A donor in a parabolic well and a parallel magnetic field

The confinement has ω_x = 0.5, and B = 2 lies along z. In effective atomic units and without spin, H = ½(p + A)² + 0.125x² − 1/r, with A = (0, 2x, 0). Enclose E, the lowest level with even parity under (x, y) → (−x, −y) and even parity under z → −z, in the 3D continuum.

Bounds, including intermediate ones, are rounded outwards (lower ones down, upper ones up). Gaps and percentages come from the printed numbers.

Expanded, H = H₀ − 1/r with H₀ = ½p² + 2.125x² + 2x p_y. Its normal modes have Ω⁴ − 4.25Ω² = 0, or Ω = 0 and 2.062, and motion along z is free. So its spectrum in the sector starts at E₀ ≈ 1.031.

By the diamagnetic inequality, 0.35(p + A)² − 1/r ≥ −0.5/0.7. The rest of H is at least 0.329, so E ≥ −0.386. Giving 0.027p² to the attraction puts its level n = 1 at −0.5/0.054. Then H₀ − 0.027p² has Ω⁴ − 4.0205Ω² = 0, or Ω = 0 and 2.005, so it's at least 1.002. Together, E ≥ −8.258. From above, the trial function e^(−λr) with nℓ, m = 1s, 0 has ⟨H⟩ = 0.5λ² − λ + 2.125/λ², and λ = 1.8 gives E ≤ 0.476.

To prove E ≥ ε, show that H − ε has no negative eigenvalue. For a share t of the kinetic energy, write H − ε = [t(p² + λ²)/2 − 1/r] + W. The bracket is diagonal in the Sturmians, which are Coulomb functions with the common exponent λ and ⟨1/r⟩ = 1. Its entries are tλn − 1, with n = radial nodes + ℓ + 1, so only the first few are negative. If W ≥ 0, then W ≥ WP(PWP)⁻¹PW for any projector P (Aronszajn), and with P on a few Sturmians that leaves a finite matrix. For one function φ, with w = ⟨s, Wφ⟩ on each Sturmian s, the determinant changes sign, so that one negative eigenvalue is lifted, if ⟨φ, Wφ⟩ + Σw²/(tλn − 1) < 0. Sturmians left out of a table have w = 0.

Take t = 0.051, λ = 12 and ε = −2.7. Then H₀ − 0.0255p² has Ω⁴ − 4.0333Ω² = 0, or Ω = 0 and 2.0083, so it's at least 1.0041. That is at least ε + tλ²/2 = 0.972, so W ≥ 0. For the single Sturmian φ with nℓ, m = 1s, 0,
  Wφ = [11.388/r − 69.3 + 2.125x² + 2x p_y]φ.
The table has each operator's element between s and φ at λ = 1. By scaling, w is their sum with the weights −69.3/12 = −5.775, 2.125/12³ ≈ 0.0012297 and 2/12 ≈ 0.16667, plus 11.388 for s = φ.
s (nℓ, m) | overlap | x² | x p_y | w | tλn − 1 | w²/(tλn − 1)
1s, 0 | 1 | 1 | 0 | 5.614 | −0.388 | −81.23
2s, 0 | −√2/2 | −3√2/2 | 0 | 4.081 | 0.224 | 74.35
3s, 0 | 0 | √3 | 0 | 0.002130 | 0.836 | 5.4e-6
3d, 2 | 0 | 3/2 | 1/2 | 0.08518 | 0.836 | 0.0087
3d, 0 | 0 | −√6/2 | 0 | −0.001506 | 0.836 | 2.7e-6
3d, −2 | 0 | 3/2 | −1/2 | −0.08149 | 0.836 | 0.0079
4s, 0 | 0 | −1/2 | 0 | −6.149e-4 | 1.448 | 2.6e-7
4d, 2 | 0 | −√6/4 | 0 | −7.530e-4 | 1.448 | 3.9e-7
4d, 0 | 0 | 1/2 | 0 | 6.149e-4 | 1.448 | 2.6e-7
4d, −2 | 0 | −√6/4 | 0 | −7.530e-4 | 1.448 | 3.9e-7
The last column and ⟨φ, Wφ⟩ = 5.614 add up to −1.2 < 0. That lifts the bracket's only negative entry, so E ≥ −2.7.

Now P takes all Sturmians with n ≤ N. The upper bound is Rayleigh–Ritz's in the same shells, with its own λ, and both are checked in interval arithmetic.
N | functions | λ | t | lower | upper | gap/binding | seconds, given λ
1 | 1 | 12 | 0.051 | −2.7 | 0.48 | 3.1 | 0.03
2 | 2 | 9 | 0.051 | −1.1 | 0.39 | 1.5 | 0.03
3 | 6 | 7 | 0.055 | −0.50 | 0.117 | 0.61 | 0.03
5 | 19 | 7 | 0.046 | −0.14 | 0.043 | 0.18 | 0.04
7 | 44 | 6 | 0.055 | −0.025 | 0.0232 | 0.048 | 0.07
10 | 110 | 6 | 0.055 | 0.0110 | 0.01854 | 0.0074 | 0.1
14 | 280 | 6 | 0.054 | 0.01722 | 0.017782 | 5.5e-4 | 0.3
17 | 489 | 5 | 0.054 | 0.017683 | 0.017746 | 6.2e-5 | 1
With E₀ ≈ 1.0307764, the binding energy obeys 1.013030 ≤ E₀ − E ≤ 1.013094, and relative gaps use its lower end. The earlier lower bounds fall short of the best upper one by 40% (diamagnetic inequality), 817% (shared kinetic energy) and 268% (one-function projection).

Keeping only the lowest angular momenta, at N = 14 and the same λ, with t searched afresh:
max ℓ | its weight in ψ at N = 17 (uncertified) | lower | upper
0 | 0.88137 | none found | 0.37
2 | 0.10479 | −0.10 | 0.075
4 | 0.01196 | −0.008 | 0.029
6 | 0.00159 | 0.0104 | 0.0201
8 | 2.4e-4 | 0.0152 | 0.01824

The best Ritz function's moments (uncertified), with the first trial's in brackets, are ⟨1/r⟩ ≈ 1.42 (1.80), ⟨x²⟩ ≈ 0.303 (0.309), ⟨y²⟩ ≈ 0.353 (0.309), ⟨z²⟩ ≈ 0.585 (0.309) and ⟨L_z⟩ ≈ 0.0455 (0).

Other levels, bounded the same way:
sector | level | lower | upper | level − E ≥ | ≤
odd m, even in z | 1 | 0.4873 | 0.4926 | 0.4695 | 0.4750

Varying a factor on the confining frequencies:
factor | E₀ | binding at least | at most
0.7 | 1.015 | 1.0172 | 1.0200
1 | 1.031 | 1.0130 | 1.0131
1.4 | 1.059 | 1.0067 | 1.0071